Moment hierarchy for a compass-type model on the face-centred cubic lattice, K = (1, 1)

Spins 1/2 with Pauli matrices σ = (X, Y, Z) sit on the infinite face-centred cubic lattice. Its 3D cell has one site (A), and A(1,0,0) is A shifted by (1,0,0) cells. Each cell's six bonds form two symmetry classes:
class 1, K₁ = 1: x-bonds A–A(1,0,0), A–A(0,1,0), A–A(1,0,1), A–A(0,1,1) (making a connected net)
class 2, K₂ = 1: y-bond A–A(0,0,1); z-bond A–A(1,−1,0) (making sheets)
H = Σ K σᵞᵢσᵞⱼ counts each bond once. Here γ is the bond's own axis. Bound the ground-state energy per site, e.

Bounds and proved ranges are rounded outwards (lower ends down, upper ends up). Gaps and percentages come from the printed numbers.

Let k₁, k₂ be the means of ⟨σᵞσᵞ⟩ over each class. Then e = 4k₁ + 2k₂. A symmetry that permutes the bonds' axes permutes X, Y and Z with them, by a rotation that includes time reversal if the permutation is odd. Squares give a first bound. Products are symmetrized, so that anticommuting strings cancel, and a string outside H is bounded by ±1.
Call A site 0 and A(1,0,0), A(−1,0,0), A(0,1,0), A(0,−1,0), A(1,0,1), A(−1,0,−1), A(0,1,1), A(0,−1,−1), A(0,0,1), A(0,0,−1), A(1,−1,0), A(−1,1,0) sites 1 to 12, with T₁ = X₀X₁+X₀X₂+X₀X₃+X₀X₄+X₀X₅+X₀X₆+X₀X₇+X₀X₈ and T₂ = Y₀Y₉+Y₀Y₁₀+Z₀Z₁₁+Z₀Z₁₂. For V = 8.5 + T₁ + T₂,
  0 ≤ V² = 72.25 + 17T₁ + 17T₂ + T₁² + 2T₁T₂ + T₂².
On average T₁ = 8k₁, T₂ = 4k₂, T₁² ≤ 64, T₁T₂ = 0 and T₂² ≤ 8, so 136k₁ + 68k₂ ≥ −144.25.
Multiplying by 1/34 gives e ≥ −4.2427.

Any state bounds e from above. These repeat a unit along the given cell vectors, perhaps with commuting or disjoint gates on top, so that interval arithmetic can evaluate them on the infinite lattice.
optimized unit | repeated by | e ≤
two unentangled spins | (1,1,1) (1,−1,0) (0,0,1) | −4 + 10⁻⁶
two spins with 12 commuting gates exp(−iθSᶻSᶻ), one a bond, in local axes | (1,1,1) (1,−1,0) (0,0,1) | −4.0621
one 4-site cluster | (1,1,1) (1,−1,1) (1,−1,−1) | −4.0156
one 4-site cluster joined by one 4-site gate | (1,−1,1) (1,−1,−1) (0,2,1) | −4.0364

The matrix ⟨P†Q⟩ over any list of operators is positive semidefinite in every state. A ground state averaged over symmetries keeps its energy, so entries can be equated under translations and 16 point operations, and many vanish or coincide by spin symmetries and time reversal. Optimizing over the remaining entries, or moments, is a semidefinite program, whose dual certificate is verified in interval arithmetic. The list is centred on A, with 1 included, and reach is the sum of an operator's sites' distances from the centre, in bonds. For example, with A, A(1,0,0), A(0,0,1), A(1,−1,0) as sites 0 to 3, the matrix's real part includes
P \ Q | X₀ | X₁ | iY₀Z₃ | iZ₀Y₂
X₀ | 1 | k₁ | −k₂ | k₂
X₁ | k₁ | 1 | 0 | 0
iY₀Z₃ | −k₂ | 0 | 1 | 0
iZ₀Y₂ | k₂ | 0 | 0 | 1

rung | operators added (how many) | moments | e ≥ | relative gap to −4.0621 | uncertified k₁, k₂ | seconds
1 | X, Y, Z to reach 1 (39); H's own bond strings to reach 1 (12) | 13 | −4.2427 | 4.4% | −0.94, −0.24 | <0.1
2 | X, Y, Z to reach 2 (165); H's own bond strings to reach 3 (120) | 198 | −4.2427 | 4.4% | −0.94, −0.24 | 0.2
3 | other Pauli strings on bonds to reach 2 (288) | 383 | −4.0717 | 0.24% | −0.98, −0.07 | 0.3
4 | products of spins two steps apart to reach 2 (756) | 1359 | −4.0654 | 0.081% | −0.98, −0.07 | 3
5 | X, Y, Z to reach 3 (441); other Pauli strings on bonds to reach 4 (1728); three-spin products to reach 2 (1782) | 4335 | −4.0630 | 0.022% | −0.98, −0.06 | 54
Three-spin products live on connected triples.

Starting from rung 4's −4.0654, each group of operators is either dropped or extended by one shell, and the extensions' gains were used to choose rung 5:
operators | e ≥ if dropped | next reach (how many) | moments | e ≥ if extended
X, Y, Z | −4.0695 | 3 (441) | 1424 | −4.0650
H's own bond strings | −4.0707 | 4 (216) | 1866 | −4.0654
other Pauli strings on bonds | −4.0722 | 3 (960) | 2296 | −4.0649
products of spins two steps apart | −4.0717 | not run | – | –
three-spin products | absent | 2 (1782) | 1359 | −4.0632
Dropping other Pauli strings on bonds costs most, 0.0068 or 206% of that rung's gap. Of the extensions that were run, that of three-spin products gains most, 0.0022 or 67% of that rung's gap.

Rung 5 raises the −4.2427 worked out above to −4.0630, with a separate certificate that isn't printed. So −4.0630 ≤ e ≤ −4.0621. Diagonalizing 15 sites with periods (2,1,1) (2,−2,1) (1,−2,−2) gives an uncertified −1.8145, which the upper bound rules out for the infinite lattice. Minimizing and maximizing a mean under rung 4 and e ≤ −4.0621 bounds it too.
symmetry-averaged mean | rung 5, uncertified | best trial state | proved range
k₁ | −0.984 | −0.985 | −0.990 to −0.973
k₂ | −0.063 | −0.062 | −0.084 to −0.051

At other values of K₂, rung 4 and a state with commuting gates, its repeating unit and angles chosen afresh for each row, give these bounds, beside the rung's uncertified means:
K₂ | e ≥ | e ≤ | relative gap | k₁ | k₂
0.25 | −4.0040 | −4.0039 | 0.0025% | −1.00 | −0.02
0.5 | −4.0160 | −4.0156 | 0.010% | −1.00 | −0.03
0.75 | −4.0363 | −4.0350 | 0.032% | −0.99 | −0.05
1.25 | −4.1039 | −4.0967 | 0.18% | −0.97 | −0.09
1.5 | −4.1524 | −4.1387 | 0.33% | −0.96 | −0.11
2 | −4.2824 | −4.2442 | 0.90% | −0.92 | −0.15